Bounds on the magnetization curve of the spin-1/2 Heisenberg antiferromagnet on a planar tiling (3.5²; 5⁴; 5⁶), J = (1, 1/2, 1)

Spins 1/2 sit on an infinite planar tiling with the polygons (3.5²; 5⁴; 5⁶) around its vertices. Its 2D cell has ten sites (A, B1 to B3, C1 to C6), and B1(−1,1) is B1 shifted by (−1,1) cells. Each cell's 18 bonds form three symmetry classes:
class 1, J₁ = 1: A–B1, A–B1(−1,1), A–B2, A–B2(0,1), A–B3, A–B3(−1,0) (making a connected net)
class 2, J₂ = 1/2: B1–C1, B1–C6, B2–C3(−1,0), B2–C4, B3–C2, B3–C5(0,1) (making three-site paths)
class 3, J₃ = 1: C1–C2, C1–C3, C2–C3, C4–C5, C4–C6, C5–C6 (making triangles)
H = Σ J Sᵢ·Sⱼ − h Σ Sᶻᵢ counts each bond once, with ħ = 1. Bound the ground-state energy per site e at every h ≥ 0, and the field h* at which all spins become polarized.

Decimal bounds and ranges are rounded outwards (lower ends down, upper ends up), the cone's coefficient of sin²θ up and its highest h down. Gaps and the trial energy's size come from the rounded bounds.

Let c₁, c₂, c₃ be the mean of ⟨S·S⟩ over each class, and m that of ⟨Sᶻ⟩, which by site letter is m = (1/10)m(A) + (3/10)m(B) + (3/5)m(C). Then e = (3/5)c₁ + (3/10)c₂ + (3/5)c₃ − hm. A piece with total spin T has Tᶻ ≤ T, so any rising line under its levels, plotted against T, is an operator inequality in Tᶻ. Averaged over the piece's symmetry copies, it holds for these means in any state. S₁, S₂, … are a piece's spins as listed, and a sum of spins shares its letter with its quantum number.

The bond A–B1 has levels −3/4, 1/4 at T = 0, 1, so c₁ ≥ max[−3/4, m(A) + m(B) − 3/4].
The bond B1–C1 likewise gives c₂ ≥ max[−3/4, m(B) + m(C) − 3/4].
The bond C1–C2 likewise gives c₃ ≥ max[−3/4, 2m(C) − 3/4].
(a) On the six-arm star {A, B1, B2, B3, B2(0,1), B3(−1,0), B1(−1,1)}, K = S₂+…+S₇ and T = S₁+K give S₁·K = (1/2)T(T+1) − (1/2)K(K+1) − 3/8. Its lowest level for each T is −1, −3/2, −2, 3/2 at T = 1/2, 3/2, 5/2, 7/2, and Tᶻ averages to m(A) + 6m(B). So
  6c₁ ≥ max[−2, (7/2)m(A) + 21m(B) − 43/4].
(b) On the triangle {C1, C2, C3}, T = S₁+S₂+S₃ gives S₁·S₂ + S₁·S₃ + S₂·S₃ = (1/2)T(T+1) − 9/8. Its lowest level for each T is −3/4, 3/4 at T = 1/2, 3/2, and Tᶻ averages to 3m(C). So
  3c₃ ≥ max[−3/4, (9/2)m(C) − 3/2].
(c) On the four-arm star {B1, A, C1, C6, A(1,−1)}, K = S₂+S₃+S₄+S₅ and T = S₁+K give S₁·K = (1/2)T(T+1) − (1/2)K(K+1) − 3/8. Its lowest level for each T is −1, −3/2, 1 at T = 1/2, 3/2, 5/2, and Tᶻ averages to 2m(A) + m(B) + 2m(C). So
  2c₁ + 2c₂ ≥ max[−3/2, 5m(A) + (5/2)m(B) + 5m(C) − 21/4].

Minimizing e under these, with c₁ ≤ 1/4, c₂ ≤ 1/4, c₃ ≤ 1/4, |m(A)| ≤ 1/2, |m(B)| ≤ 1/2 and |m(C)| ≤ 1/2, gives a broken line:
h | optimal c₁, c₂, c₃ | optimal m(A), m(B), m(C) | e ≥
0 to 3/2 | −1/3, −5/12, −1/4 | 1/4, 1/6, 1/6 | −19/40 − (7/40)h
3/2 to 2 | −1/3, −1/6, −1/4 | 0, 5/12, 1/6 | −2/5 − (9/40)h
2 to 5 | −1/3, 1/6, 1/4 | 0, 5/12, 1/2 | −(17/40)h
above 5 | 1/4, 1/4, 1/4 | 1/2, 1/2, 1/2 | 3/8 − (1/2)h
As e is concave in h, and its slope is at least −1/2, only the corners need proof, each by a positive combination of the inequalities:
  h = 0: e = (3/10)c₁ + (3/5)c₃ + (3/10)(c₁ + c₂) ≥ −1/10 − 3/20 − 9/40 = −19/40
  h = 3/2: e = (3/20)(c₁ − m(A) − m(B)) + (3/10)(c₂ − m(B) − m(C)) + (9/20)c₁ + (1/5)c₃ + (1/5)(2c₃ − 3m(C)) ≥ −9/80 − 9/40 − 3/20 − 1/20 − 1/5 = −59/80
  h = 2: e = (9/50)(c₁ − m(A) − m(B)) + (3/10)(c₂ − m(B) − m(C)) + (27/70)c₁ + (1/350)(12c₁ − 7m(A) − 42m(B)) + (3/10)(2c₃ − 3m(C)) ≥ −27/200 − 9/40 − 9/70 − 43/700 − 3/10 = −17/20
  h = 5: e = (3/2)(−m(C)) + (9/25)(c₁ − m(A) − m(B)) + (3/10)(c₂ − m(B) − m(C)) + (3/5)(c₃ − 2m(C)) + (1/50)(12c₁ − 7m(A) − 42m(B)) ≥ −3/4 − 27/100 − 9/40 − 9/20 − 43/100 = −17/8

Trial states give upper bounds. In the cone state the spins have azimuth 0° at A, 150° at B1, 180° at B2, 210° at B3, 255° at C1, 105° at C2, 0° at C3, 0° at C4, 105° at C5, 255° at C6 in every cell, and one polar angle θ. So e ≤ −0.2437 sin²θ + (3/8) cos²θ − (1/2)h cos θ, which is least at cos θ ≈ 0.4041 h, up to 1.
State 1 has A and C1 down and the rest up: c₁ = −1/4, c₂ = 1/6, c₃ = 1/12 and m = 3/10, so e ≤ −1/20 − (3/10)h.
State 2 has A down and the rest up: c₁ = −1/4, c₂ = 1/4, c₃ = 1/4 and m = 2/5, so e ≤ 3/40 − (2/5)h.
State 3 has all spins up: c₁ = 1/4, c₂ = 1/4, c₃ = 1/4 and m = 1/2, so e ≤ 3/8 − (1/2)h.

The pieces are added one at a time below. Gaps are relative to 0.243, the size of the trial energy at h = 0. The last column is what the inequalities allow once e is at most the trial energy, before that is rounded.
h | e ≥ from bonds | with (a) | with (b) | with (c) | e ≤ | gap | m over its saturated value
0 | −1.125 | −0.875 | −0.575 | −0.475 | −0.243 (cone) | 95% | ≤ 0.61
1 | −1.125 | −0.917 | −0.675 | −0.650 | −0.350 (state 1) | 123% | ≤ 0.89
2 | −1.175 | −1.000 | −0.850 | −0.850 | −0.725 (state 2) | 51% | 0.25 to 0.94
3 | −1.425 | −1.275 | −1.275 | −1.275 | −1.125 (state 3) | 62% | 0.55 to 1.00
4 | −1.825 | −1.700 | −1.700 | −1.700 | −1.625 (state 3) | 31% | 0.77 to 1.00

Above h = 5 the lower bound equals the polarized state's energy, so h* ≤ 5. The cone is lower than that state up to h = 2.474. Small tilts εu, with u = 5, −2, −2, −2, 0, 0, 0, 0, 0, 0 on A, B1, B2, B3, C1, C2, C3, C4, C5, C6, do better. As Σ(uᵢ − uⱼ)² is 294, 24 and 0 by class, they change a cell's energy by ε²/2 times hΣSᵢuᵢ² − ΣJSᵢSⱼ(uᵢ − uⱼ)² = (37/2)h − 153/2, which is negative for h < 153/37. So 4.135 ≤ h* ≤ 5.000.